Frustrating spins 3/2 on a vertex-sharing pair of tetrahedra

All 7 sites have spin s = 3/2. H = Σ J Sᵢ·Sⱼ over 12 bonds:
J = 3 on 1–4, 2–4, 3–4, 4–5, 5–6, 5–7
J = −1 on 1–2, 1–3, 2–3
J = x on 4–6, 4–7, 6–7
As x rises from 0, bound the first point x* at which the ground state's total spin changes.

Bounds are rounded outwards (lower ones down, upper ones up), and the intercepts and slopes of the states' lines are rounded up. Percentages come from the printed bounds.

Write H = A + xB. For x ≤ 0, Lieb–Mattis applies to the sublattices {1,2,3,5} and {4,6,7}, of spins 4×3/2 = 6 and 3×3/2 = 9/2, so S = 3/2. Let E be the lowest energy with S = 3/2, and F that of the other 10 sectors. Certified diagonalization (0.2 s) gives, at x = 0:
S | multiplets | energy ≥ | slope ⟨B⟩ ≤
1/2 | 210 | −46.235 | 6.625
3/2 | 364 | −55.160 | 6.606
5/2 | 426 | −54.256 | 5.915
7/2 | 400 | −52.844 | 4.897
9/2 | 315 | −50.639 | 3.492
The 6 sectors left out have energy ≥ −46.252.

Split B into solvable pieces, with S(…) summing spins:
  0.5 S(4,6,7)² ≥ 0.5×(1/2)×(3/2) = 0.375
Subtract the squares' s(s+1) terms, 1.5×3.75 = 5.625. So B ≥ 0.375 − 5.625 = −5.25. By Weyl, F ≥ −54.256 − 5.25x while E's state at x = 0 gives E ≤ −55.159 + 6.606x, so x* ≥ 0.903/11.856 ≥ 0.0761.

E and F are concave, so they lie above their chords and below their states' lines ⟨A⟩ + x⟨B⟩. The spin holds while one of E's lines is under F's chords, and has changed once one of F's lines is under E's chords. A coarse scan first finds the spin changed at x = 1, so start there.
x = 1: E ≥ −48.591 with line −55.113 + 6.524x, and F ≥ −48.62 (S = 5/2) with line −53.905 + 5.287x.
  −55.113 + 6.524x minus F's chord is −0.857 at 0 and 0.031 at 1, so x* ≥ 1×0.857/0.888 ≥ 0.965.
  −53.905 + 5.287x minus E's chord is 1.255 at 0 and −0.027 at 1, so x* ≤ 1×1.255/1.282 ≤ 0.979.
x = 0.97: E ≥ −48.7866 with line −55.1172 + 6.5266x, and F ≥ −48.7785 (S = 5/2) with line −53.931 + 5.312x.
  [0, 0.97] is safe: at worst, at 0.97, −48.786 < −48.779.
  −55.1172 + 6.5266x minus F's chord is −0.007898 at 0.97 and 0.0294 at 1, so x* ≥ 0.97 + 0.03×0.007898/0.037298 ≥ 0.9763.
  −53.931 + 5.312x minus E's chord is 0.00824 at 0.97 and −0.028 at 1, so x* ≤ 0.97 + 0.03×0.00824/0.03624 ≤ 0.9769.

So 0.9763 ≤ x* ≤ 0.9769. The width is 0.061% of the lower end, and Weyl's bound reached 7.8% of that end. To first order in x, S = 5/2 would cross at (−54.256 + 55.16)/(6.606 − 5.915) ≈ 1.31. Classical spins start to cant near 1.00. Further diagonalization finds a ground state with S = 5/2 at x = 0.979 and 1; S = 9/2 at x = 1.5 and 2; S = 7/2 or 9/2 (tied to rounding) at x = 3; S = 9/2 at x = 5; S = 11/2 at x = 10.